Bounds on the magnetization curve of the spin-1/2 Heisenberg antiferromagnet on the bilayer ruby lattice, J = (1, 1, 1)

Spins 1/2 sit on the infinite bilayer ruby lattice. Its 2D cell has twelve sites (A1 to A12), and A4(0,1) is A4 shifted by (0,1) cells. Each cell's 30 bonds form three symmetry classes:
class 1, J₁ = 1: A1–A3, A1–A9, A2–A4, A2–A5, A3–A9, A4–A5, A6–A8, A6–A12, A7–A10, A7–A11, A8–A12, A10–A11 (in a layer, making triangles)
class 2, J₂ = 1: A1–A2, A1–A4(0,1), A2–A9(−1,0), A3–A4(1,0), A3–A5, A5–A9(0,−1), A6–A10(1,0), A6–A11, A7–A8, A7–A12(−1,0), A8–A10(0,1), A11–A12(0,−1) (in a layer, making hexagons)
class 3, J₃ = 1: A1–A8, A2–A7, A3–A6, A4–A10, A5–A11, A9–A12 (rungs, making dimers)
H = Σ J Sᵢ·Sⱼ − h Σ Sᶻᵢ counts each bond once, with ħ = 1. Bound the ground-state energy per site e at every h ≥ 0, and the field h* at which all spins become polarized.

Decimal bounds and ranges are rounded outwards (lower ends down, upper ends up). Gaps come from the rounded bounds.

Let c₁, c₂, c₃ be the mean of ⟨S·S⟩ over each class, and m that of ⟨Sᶻ⟩. Then e = c₁ + c₂ + (1/2)c₃ − hm. A piece with total spin T has Tᶻ ≤ T, so any rising line under its levels, plotted against T, is an operator inequality in Tᶻ. Averaged over the piece's symmetry copies, it holds for these means in any state. S₁, S₂, … are a piece's spins as listed, and a sum of spins shares its letter with its quantum number.

The bond A1–A3 has levels −3/4, 1/4 at T = 0, 1, so c₁ ≥ max[−3/4, 2m − 3/4].
The bond A1–A2 likewise gives c₂ ≥ max[−3/4, 2m − 3/4].
The bond A1–A8 likewise gives c₃ ≥ max[−3/4, 2m − 3/4].
(a) On the triangle {A1, A3, A9}, T = S₁+S₂+S₃ gives S₁·S₂ + S₁·S₃ + S₂·S₃ = (1/2)T(T+1) − 9/8. Its lowest level for each T is −3/4, 3/4 at T = 1/2, 3/2, and Tᶻ averages to 3m. So
  3c₁ ≥ max[−3/4, (9/2)m − 3/2].
(b) On the three-arm star {A1, A2, A8, A4(0,1)}, K = S₂+S₃+S₄ and T = S₁+K give S₁·K = (1/2)T(T+1) − (1/2)K(K+1) − 3/8. Its lowest level for each T is −3/4, −5/4, 3/4 at T = 0, 1, 2, and Tᶻ averages to 4m. So
  2c₂ + c₃ ≥ max[−5/4, 8m − 13/4].
(c) On the square {A1, A7, A2, A8} (opposite corners first), K = S₁+S₂, L = S₃+S₄ and T = K+L give K·L = (1/2)T(T+1) − (1/2)L(L+1) − (1/2)K(K+1). Its lowest level for each T is −2, −1, 1 at T = 0, 1, 2, and Tᶻ averages to 4m. So
  2c₂ + 2c₃ ≥ max[−2, 4m − 2, 8m − 3].

Minimizing e under these, with c₁ ≤ 1/4, c₂ ≤ 1/4, c₃ ≤ 1/4 and |m| ≤ 1/2, gives a broken line:
h | optimal c₁, c₂, c₃ | optimal m | e ≥
0 to 2 | −1/4, −1/2, −1/4 | 1/8 | −7/8 − (1/8)h
2 to 7/2 | −1/4, −5/12, −1/4 | 1/6 | −19/24 − (1/6)h
7/2 to 9/2 | −1/8, −1/4, −1/4 | 1/4 | −1/2 − (1/4)h
above 9/2 | 1/4, 1/4, 1/4 | 1/2 | 5/8 − (1/2)h
As e is concave in h, and its slope is at least −1/2, only the corners need proof, each by a positive combination of the inequalities:
  h = 0: e = c₁ + (1/2)(2c₂ + c₃) ≥ −1/4 − 5/8 = −7/8
  h = 2: e = (1/2)(c₂ − 2m) + c₁ + (1/2)(c₂ + c₃ − 2m) ≥ −3/8 − 1/4 − 1/2 = −9/8
  h = 7/2: e = (1/2)(c₂ − 2m) + (1/2)(2c₁ − 3m) + (1/2)(c₂ + c₃ − 2m) ≥ −3/8 − 1/2 − 1/2 = −11/8
  h = 9/2: e = (c₂ − 2m) + (1/2)(c₃ − 2m) + (1/2)(2c₁ − 3m) ≥ −3/4 − 3/8 − 1/2 = −13/8

Trial states give upper bounds. In the cone state the spins have azimuth 0° at A1, 180° at A2, 120° at A3, 60° at A4, 300° at A5, 300° at A6, 0° at A7, 180° at A8, 240° at A9, 240° at A10, 120° at A11, 60° at A12, advancing by 240° and 120° per cell along the axes, and one polar angle θ. So e ≤ −(1/2) sin²θ + (5/8) cos²θ − (1/2)h cos θ, which is least at cos θ = (2/9)h, up to 1.
State 1 has all spins up: c₁ = 1/4, c₂ = 1/4, c₃ = 1/4 and m = 1/2, so e ≤ 5/8 − (1/2)h.

The pieces are added one at a time below. Gaps are relative to 0.500, the size of the trial energy at h = 0. The last column is what the inequalities allow once e is at most the trial energy, before that is rounded.
h | e ≥ from bonds | with (a) | with (b) | with (c) | e ≤ | gap | m over its saturated value
0 | −1.875 | −1.375 | −0.875 | −0.875 | −0.500 (cone) | 75% | ≤ 0.50
1 | −1.875 | −1.375 | −1.042 | −1.000 | −0.555 (cone) | 89% | ≤ 0.62
2 | −1.875 | −1.375 | −1.209 | −1.125 | −0.722 (cone) | 81% | ≤ 0.73
3 | −1.875 | −1.375 | −1.375 | −1.292 | −1.000 (cone) | 58% | 0.08 to 0.84
4 | −1.875 | −1.542 | −1.542 | −1.500 | −1.388 (cone) | 22% | 0.26 to 0.95

Above h = 9/2 the lower bound equals the polarized state's energy, so h* ≤ 9/2 = 4.5. The cone is lower than that state up to h = 9/2. So h* = 9/2 exactly.